Casimir bounds for Ni₆ as an offset stack of two triangles

All 6 sites are Ni²⁺ (s = 1). H = Σ J Sᵢ·Sⱼ over 9 bonds (model values, cm⁻¹):
J = 10 on 1–3, 2–3, 4–5, 4–6
J = 8 on 1–2, 2–4, 3–5, 5–6
J = −4 on 3–4
Bound E₀, the lowest of its 729 energies, by splitting H into solvable pieces.

Bounds are rounded outwards (lower ones down, upper ones up). Gaps, the slack and its shares come from the printed numbers.

If H is a sum of pieces, E₀ is at least the sum of their lowest eigenvalues. S(A) sums the spins on the sites A, so S(A)² = Σ s(s+1) + 2Σ Sᵢ·Sⱼ. Two such spins of sizes a and b, coupled to c (written a ⊗ b → c), have S(A)·S(B) = [c(c+1) − a(a+1) − b(b+1)]/2. Images are under (1 6)(2 5)(3 4).

Minimizing each bond, E₀ ≥ −4×8×1×(1 + 1) − 4×10×1×(1 + 1) − 4×1×1 = −148. That would need S₂·S(1,3,4) = −3×2 = −6, below its minimum −4.

A star is a site with some of its neighbours. A linear program shares the couplings among stars:
  2 S₂·S(1,3,4) ≥ −2×1×(3 + 1) = −8; likewise S₅·S(3,4,6)
  6 S₃·S(1,2,5) ≥ −6×1×(3 + 1) = −24; likewise S₄·S(2,5,6)
  4 S₁·S(2,3) ≥ −4×1×(2 + 1) = −12; likewise S₆·S(4,5)
  2 S₂·S(1,3) ≥ −2×1×(2 + 1) = −6; likewise S₅·S(4,6)
  −4 S₃·S₄ ≥ −4×1×1 = −4
Pairs in several pieces get their full J: 4 + 2×2 = 8 on 1–2; 6 + 4 = 10 on 1–3; 6 + 2×2 = 10 on 2–3; 6 + 2 = 8 on 2–4 (and pairs equivalent by symmetry). So E₀ ≥ −2×8 − 2×24 − 2×12 − 2×6 − 4 = −104. No weights do better: ⟨Sᵢ·Sⱼ⟩ = −1.5 on 1–2, 1–3, 2–3, 4–5, 4–6, 5–6; −1 on 2–4, 3–5; 1 on 3–4 obeys all such inequalities at this energy. But it makes S(1,2,3)² = 6 + 2×(−3×1.5) = −3, below its minimum 0.

Adding triangles:
  5 S₃·S(1,2,5) ≥ −5×1×(3 + 1) = −20; likewise S₄·S(2,5,6)
  2.5 S(1,2,3)² ≥ 0; likewise S(4,5,6)²
  3 S₂·S(1,4) ≥ −3×1×(2 + 1) = −9; likewise S₅·S(3,6)
  −4 S₃·S₄ ≥ −4×1×1 = −4
Pairs in several pieces get their full J: 5 + 3 = 8 on 1–2, 2–4; 2×5 = 10 on 1–3, 2–3 (and pairs equivalent by symmetry). Subtract the squares' s(s+1) terms, 15×2 = 30. So E₀ ≥ −2×20 − 2×9 − 4 − 30 = −92. Bicliques such as S(1,4)·S(2,3) gain nothing.

S(A)², S(B)² and S(A)·S(B) commute, so mixed pieces are solvable too, bonded or not:
  8 S₃·S(1,2,5) + 2 S(1,2,5)² is least at 1 ⊗ 2 → 1: 8×(−3) + 2×6 = −12 [2 images]
  S(1,2,3)² ≥ 0; likewise S(4,5,6)²
  −4 S₂·S(5,6) + S(5,6)² is least at 1 ⊗ 2 → 3: −4×2 + 6 = −2 [2 images]
  −4 S₃·S₄ ≥ −4×1×1 = −4
Pairs in several pieces get their full J: 4 + 2×2 = 8 on 1–2; 8 + 2 = 10 on 1–3, 2–3; 4 − 4 = 0 on 1–5; 2×4 − 2×4 = 0 on 2–5 (and pairs equivalent by symmetry). Subtract the squares' s(s+1) terms, 22×2 = 44. So E₀ ≥ −2×12 − 2×2 − 4 − 44 = −76.

Any state's mean energy bounds E₀ from above. A collinear state with 3, 4 down frustrates 1–2, 5–6 and gives −4×10 − 2×8 − 4 + 2×8 = −44. In a coupled state Sᵢ acts as gᵢS(A) (projection theorem), with g = 1 at first. Joining A to B adds the energy K times the product S(A)·S(B), where K = Σ J gᵢgⱼ over the bonds between them:
  S₁ with S₂, 1 ⊗ 1 → 1: product (2 − 2 − 2)/2 = −1, K = 8, energy −8; g scales by 1/2 and 1/2.
  S(1,2) with S₅, 1 ⊗ 1 → 2: product (6 − 2 − 2)/2 = 1, K = 0, energy 0; g scales by 1/2 and 1/2.
  S(1,2,5) with S₃, 2 ⊗ 1 → 1: product (2 − 6 − 2)/2 = −3, K = 2×10×(1/4) + 8×(1/2) = 9, energy −27; g scales by (6 − 3)/2 = 3/2 and −1/2.
  S(1,2,3,5) with S₆, 1 ⊗ 1 → 1: product (2 − 2 − 2)/2 = −1, K = 8×(3/4) = 6, energy −6; g scales by 1/2 and 1/2.
  S(1,2,3,5,6) with S₄, 1 ⊗ 1 → 0: product (0 − 2 − 2)/2 = −2, K = 8×(3/16) − 4×(−1/4) + 10×(3/8) + 10×(1/2) = 11.25, energy −22.5.
So E₀ ≤ −8 − 27 − 6 − 22.5 = −63.5, with S = 0.

method | certified E₀ | relative gap to −69.802
9 bonds | ≥ −148.000 | 112%
+ 32 stars | ≥ −104.000 | 49%
+ 4 triangles | ≥ −92.000 | 32%
+ 3 bicliques | ≥ −92.000 | 32%
7 pieces as above | ≥ −76.000 | 8.9%
SDP, ⟨O†O⟩ ≥ 0 for O linear in the spins (9 moments, <0.1 s) | ≥ −94.914 | 36%
SDP, O quadratic (75 moments, <0.1 s) | ≥ −71.849 | 2.9%
collinear | ≤ −44.000 | 37%
coupled | ≤ −63.500 | 9.0%
diagonalization (blocks ≤ 40, <0.1 s) | −69.803 to −69.802 | 0

Uncertified ⟨Sᵢ·Sⱼ⟩, averaged over images, in the ground state (coupled state in brackets): −0.865 (−0.875) on 1–2, −0.845 (−0.875) on 1–3, −0.799 (−0.750) on 2–3, −1.275 (−0.938) on 2–4, 0.670 (0.500) on 3–4. The last split's slack, −69.802 + 76 = 6.198, divides among its pieces by how far their means in that state (from unrounded correlations) exceed their minima:
piece | mean | minimum | share with images
S(1,2,3)² | 0.98 | 0 | 32%
8 S₃·S(1,2,5) + 2 S(1,2,5)² | −11.06 | −12 | 30%
−4 S₃·S₄ | −2.68 | −4 | 21%
−4 S₂·S(5,6) + S(5,6)² | −1.49 | −2 | 16%
Rounding makes the shares total 99%.

Diagonalization finds S = 0 for the ground state. It puts other total spins, led by 1, above −66.691, so at least 3.111 cm⁻¹ higher.